The scattering parameter of the tail 1/r⁸ + 1/r¹⁰ outside a hard core in four dimensions, ℓ = 0, bounded by its Born series

In the continuum in four dimensions, H = −∇² + g v(r) (ħ = 1, mass ½), with v(r) = 1/r⁸ + 1/r¹⁰ outside a hard core at r = 1, where the wavefunction vanishes. At zero energy and ℓ = 0 the radial function R approaches 1 − a/r². How tightly do N Born terms confine a at g = −28 and g = 300, and what changes with ℓ = 1?

Bounds are rounded outwards (lower ones down, upper ones up), as is the limit on the eigenvalues x, but coefficients in formulas go to the nearest. Percentages, except shares of μ, come from the printed numbers.

Expand r²R = Σ(−g)ⁿfₙ from the free solution f₀ = r² − 1. Later orders are bounded and solve −fₙ₊₁″ + fₙ₊₁′/r = v fₙ with fₙ₊₁(1) = 0. Then a = 1 + m₀g − m₁g² + m₂g³ − …, with mₙ = fₙ₊₁(∞).

v f₀ = 1/r⁶ − 1/r¹⁰
f₁ = 7/240 − 1/(24r⁴) + 1/(80r⁸)
m₀ = 7/240 ≈ 0.02916667
v f₁ = 7/(240r⁸) + 7/(240r¹⁰) − 1/(24r¹²) − 1/(24r¹⁴) + 1/(80r¹⁶) + 1/(80r¹⁸)
f₂ = 1/2100 − 7/(11520r⁶) − 7/(19200r⁸) + 1/(2880r¹⁰) + 1/(4032r¹²) − 1/(17920r¹⁴) − 1/(23040r¹⁶)
m₁ = 1/2100 ≈ 0.0004761905
m₂ = 57457/5930496000, m₃ ≈ 2.034426×10⁻⁷, m₄ ≈ 4.298638×10⁻⁹, m₅ ≈ 9.095019×10⁻¹¹, m₆ ≈ 1.924896×10⁻¹²

These are moments of a positive measure μ on the eigenvalues x of the Birman–Schwinger kernel K = √v (−∇²)⁻¹ √v, and a − 1 = ∫ g dμ/(1 + gx). Here Tr K = 1/30 ≈ 0.033333 and Tr K² = 193/403200 ≈ 0.00047867, which exceeds each x², so 0 < x < 1/45. For g > −45, Jensen's inequality for dμ shows that 1 + (7g/240)/(1 + 4g/245) is below a for repulsion and above it for attraction. For x dμ it gives a ≤ 1 + 7g/240 − (g²/2100)/(1 + 0.0203456g). For (1 − 45x)dμ, whose mean is (m₁ − 45m₂)/(m₀ − 45m₁) = 37097/7138560, it gives a ≥ 1 + 0.0101000g/(1 + 37097g/7138560) + 0.0190667g/(1 + g/45). With m₀m₂ − m₁² ≈ 5.5821×10⁻⁸, m₀m₃ − m₁m₂ ≈ 1.3202×10⁻⁹ and m₁m₃ − m₂² ≈ 3.0124×10⁻¹², the two-point Gauss rule sharpens the first formula to 1 + (7g/240 + 0.000213631g²)/(1 + 0.0236510g + 0.0000539657g²). Decimals are shown rounded, while these formulas, the Born sums and the bounds use unrounded ones. The tables use such rules for N moments, fixing nodes at the ends of the range as needed (Radau, Lobatto), and gaps are relative to a − 1 as found by direct integration.

At g = −28 the sector has no bound state, since 28 < 45:
N | Born sum | lower | upper | gap
1 | 0.1833 | −1.17 | 0.19 | 80%
2 | −0.1900 | −0.805 | −0.50 | 18%
3 | −0.4027 | −0.745 | −0.684 | 3.6%
4 | −0.5277 | −0.723 | −0.7080 | 0.88%
5 | −0.6017 | −0.7109 | −0.709241 | 0.097%
6 | −0.6455 | −0.709374 | −0.7092939 | 0.0047%
Direct integration (uncertified) gives −0.7092953, so the four-term sum misses by 11% and the Gauss rule by 0.076%.

At g = 300 the series diverges, its radius being below m₀/m₁ ≈ 61.25:
N | Born sum | lower | upper | gap
1 | 9.750 | 2.14 | 9.75 | 338%
2 | −33.11 | 2.48 | 4.16 | 75%
3 | 228.5 | 2.93 | 3.72 | 35%
4 | −1419 | 3.160 | 3.53 | 16%
5 | 9026 | 3.180 | 3.274 | 4.2%
6 | −57280 | 3.2454 | 3.269 | 1.0%
7 | 363700 | 3.2461 | 3.24986 | 0.17%
Direct integration (uncertified) gives 3.24922, so the upper bound has 76% of the slack at N = 4.

With ℓ = 1, R approaches r − a/r³, r³R = Σ(−g)ⁿfₙ, f₀ = r⁴ − 1 and −fₙ₊₁″ + 3fₙ₊₁′/r = v fₙ with fₙ₊₁(1) = 0:
v f₀ = 1/r⁴ + 1/r⁶ − 1/r⁸ − 1/r¹⁰
f₁ = 7/80 − 1/(12r²) − 1/(32r⁴) + 1/(60r⁶) + 1/(96r⁸)
m₀ = 7/80 = 0.0875
v f₁ = 7/(80r⁸) + 1/(240r¹⁰) − 11/(96r¹²) − 7/(480r¹⁴) + 13/(480r¹⁶) + 1/(96r¹⁸)
f₂ = 113/151200 − 7/(4800r⁶) − 1/(23040r⁸) + 11/(13440r¹⁰) + 7/(92160r¹²) − 13/(120960r¹⁴) − 1/(30720r¹⁶)
m₁ = 113/151200 ≈ 0.0007473545
m₂ = 41543/3773952000, m₃ ≈ 1.731082×10⁻⁷
Now Tr K = 13/480 ≈ 0.027083 and Tr K² = 677/2419200 ≈ 0.00027984, so 0 < x < 1/59. For g > −59, 1 + 0.0500682g/(1 + 0.00225528g) + 0.0374318g/(1 + g/59) ≤ a ≤ 1 + 7g/80 − (113g²/151200)/(1 + 41543g/2820480). At g = −28 that is −2.492 ≤ a ≤ −2.447, around the integrated −2.4700, a gap of 1.3% instead of 3.6%. The Gauss rule 1 + (7g/80 + 0.000749063g²)/(1 + 0.0171019g + 0.0000202671g²) gives a ≤ −2.4685. Numerically, the largest x is 1/62.46 instead of 1/47.25, and its share of μ 48% instead of 73%.